Eight protons in the 0h11/2 shell with a Gaussian force: bounds on the lowest I = 4 level

Eight protons occupy one j = 11/2 orbit, a finite basis of 12 states, as in the simplest model of ¹⁵⁴Hf on a ¹⁴⁶Gd core. In MeV,
H = −2 n₀ − 1.35 n₂ − 0.81 n₄ − 0.58 n₆ − 0.51 n₈ − 0.54 n₁₀,
where n_J counts the pairs of angular momentum J = 0, 2, …, 10. The pair energies come, scaled and rounded, from an attraction ∝ exp(−r²/μ²) that is the same in all partial waves, with μ = 1 in units of the oscillator length. Bound E, the lowest of the four levels with total spin I = 4.

Bounds are rounded outwards (lower ones down, upper ones up), and the certificate's collected terms down. Gaps and percentages come from the printed numbers.

⟨H⟩ depends only on the mean n_J ≥ 0, so minimizing it under any conditions that every state obeys bounds E from below. There are 8·7/2 = 28 pairs, so E ≥ 28·(−2) = −56. Written as a sum over pairs, I² fixes X = 6 n₂ + 20 n₄ + 42 n₆ + 72 n₈ + 110 n₁₀ at I(I + 1) + 8·6·j(j + 1) = 20 + 1716 = 1736. These sum rules give −32.96, at n₀ = 672/55 and n₁₀ = 868/55.

The square of the rank-k multipole operator (k = 2, …, 11) can't be negative. Recoupled into pairs, it is G_k = 8 + 2 Σ R_k(J) n_J ≥ 0, with R_k(J) = −12{11/2 11/2 J; 11/2 11/2 k} (a 6j symbol). The four holes form pairs too. In a channel of w = 2J + 1 states, reordering the operators counts h_J = n_J + w(1 − 2·8/12) ≥ 0 of them, so n₀ ≥ 1/3, n₂ ≥ 5/3, n₄ ≥ 3, n₆ ≥ 13/3, n₈ ≥ 17/3 and n₁₀ ≥ 7. With v particles unpaired (the seniority), the quasi-spin Casimir gives n₀ = (8 − v)(6 − v)/24. The levels divide into 1 with v = 2 and 3 with v = 4, so n₀ ≤ 1.

Of these 17 inequalities the minimum violates ten. Each step imposes the violated one that raises the bound most. Only the closest runners-up are named, and bounds come from the unrounded minima.
1. G₁₁ = 8 − (58786 n₀ + 35530 n₂ + 10659 n₄ + 1463 n₆ + 77 n₈ + n₁₀)/29393 is −16.4 there. Imposing G₁₁ ≥ 0 gives E ≥ −21.03, at n₀ ≈ 1.66, n₄ ≈ 12.90 and n₁₀ ≈ 13.44. In its place, G₃ (which was −30) would give −22.51, G₅ (which was −27) would give −24.79 and n₀ ≤ 1 would give −26.20.
2. Imposing n₈ ≥ 17/3 gives E ≥ −20.84, at n₀ ≈ 2.21, n₄ ≈ 9.84, n₈ = 17/3 and n₁₀ ≈ 10.28. In its place, n₂ ≥ 5/3 would give −20.91, n₀ ≤ 1 would give −20.93 and G₄ (which was −13) would give −21.02.
3. Imposing n₀ ≤ 1 gives E ≥ −20.66, at n₀ = 1, n₂ ≈ 2.38, n₄ ≈ 8.57, n₈ = 17/3 and n₁₀ ≈ 10.39. In its place, n₂ ≥ 5/3 would give −20.71.
4. G₃ = 8 − (6006 n₀ + 3198 n₂ − 1058 n₄ − 2730 n₆ + 294 n₈ + 2574 n₁₀)/3003 is −3.0 there. Imposing G₃ ≥ 0 gives E ≥ −20.49, at n₀ = 1, n₂ ≈ 4.51, n₄ ≈ 0.443, n₆ ≈ 7.50, n₈ = 17/3 and n₁₀ ≈ 8.88. In its place, n₆ ≥ 13/3 would give −20.56.
5. Imposing n₄ ≥ 3 gives E ≥ −20.30, at n₀ = 1, n₂ = 197/56, n₄ = 3, n₆ ≈ 5.63, n₈ = 17/3 and n₁₀ ≈ 9.19. In its place, G₅ (which was −2.7) would give −20.32.
Now all 17 hold, and G₁₁ is no longer tight. For a certificate, subtract the conditions with rounded multipliers, collect terms, and give all 28 pairs the lowest coefficient:
H ≥ H − 0.111 h₈ − 0.3657 (1 − n₀) − 0.2574 G₃ − 0.07335 h₄ − 0.007274 (X − 1736)
≥ 11.0518 − 1.1195 n₀ − 1.1196 n₂ − 1.1196 n₄ − 1.1196 n₆ − 1.1196 n₈ − 1.1196 n₁₀
≥ 11.0518 − 28·1.1196 ≥ −20.30.
Leaving out one group at a time, the linear program falls to −20.93 without the odd-rank G_k, to −20.53 without seniority and to −20.43 without the hole pairs, and can spare the even-rank G_k.

Trial states in this sector bound E from above. The one of seniority 2, with n_J ≈ 1.00, 2.20, 3.93, 5.32, 7.64, 7.91, gives E ≤ −19.40. One of greatest G₂, with n_J ≈ 0.34, 3.50, 3.97, 5.31, 5.89, 8.98, gives E ≤ −19.56. The best I = 4 vector in 27 determinants (10 ms), with n_J ≈ 0.34, 3.55, 3.93, 5.21, 6.04, 8.93, gives E ≤ −19.57. The best vector's excess of 0.73 MeV over −20.30 comes from the certificate's terms (multiplier times value in the unrounded state), led by 0.2574·1.42 for G₃ (50%), 0.3657·0.661 for (1 − n₀) (33%), 0.07335·0.930 for h₄ (9%) and 0.111·0.376 for h₈ (6%). The other 2% is rounding.

For O of the form a†a†a† (T1) or a†a†a (T2), the three-body terms of O†O + OO† ≥ 0 cancel, which leaves 28 matrix conditions on the n_J, of size ≤ 6. Step 5 violates twelve, above all T2 at rank 5/2. That one implies −136 n₀ − 63 n₂ + 169 n₄ + 2 n₆ + 64 n₈ − 75 n₁₀ ≥ 0, where step 5 has −166, and this cut alone gives −20.23. With all 28, a minimum (uncertified) has n_J ≈ 1.00, 2.98, 3.79, 5.15, 6.10, 8.97.
conditions | E ≥ | gap | time
sum rules | −32.96 | 1240% | <1 ms
linear program | −20.30 | 68% | 2 ms
+ T1 | −20.30 | 68% | 20 ms
+ T2 | −20.05 | 44% | 50 ms
Gaps to the upper bound are shares of the 1.08 MeV of binding below −18.49, the mean energy of all states. So −20.05 ≤ E ≤ −19.57 MeV, with the lower bound from the T2 row, whose own certificate isn't printed.

Adding ⟨H⟩ ≤ −19.57 and extremizing each n_J encloses its mean in the true lowest state.
J | linear program | + T1, T2
0 | 0.33 to 1.00 | 0.33 to 1.00
2 | 1.66 to 4.44 | 1.74 to 3.84
4 | 3.00 to 6.14 | 3.00 to 5.83
6 | 4.33 to 6.96 | 4.33 to 6.46
8 | 5.66 to 9.82 | 5.66 to 9.13
10 | 7.00 to 9.42 | 7.27 to 9.19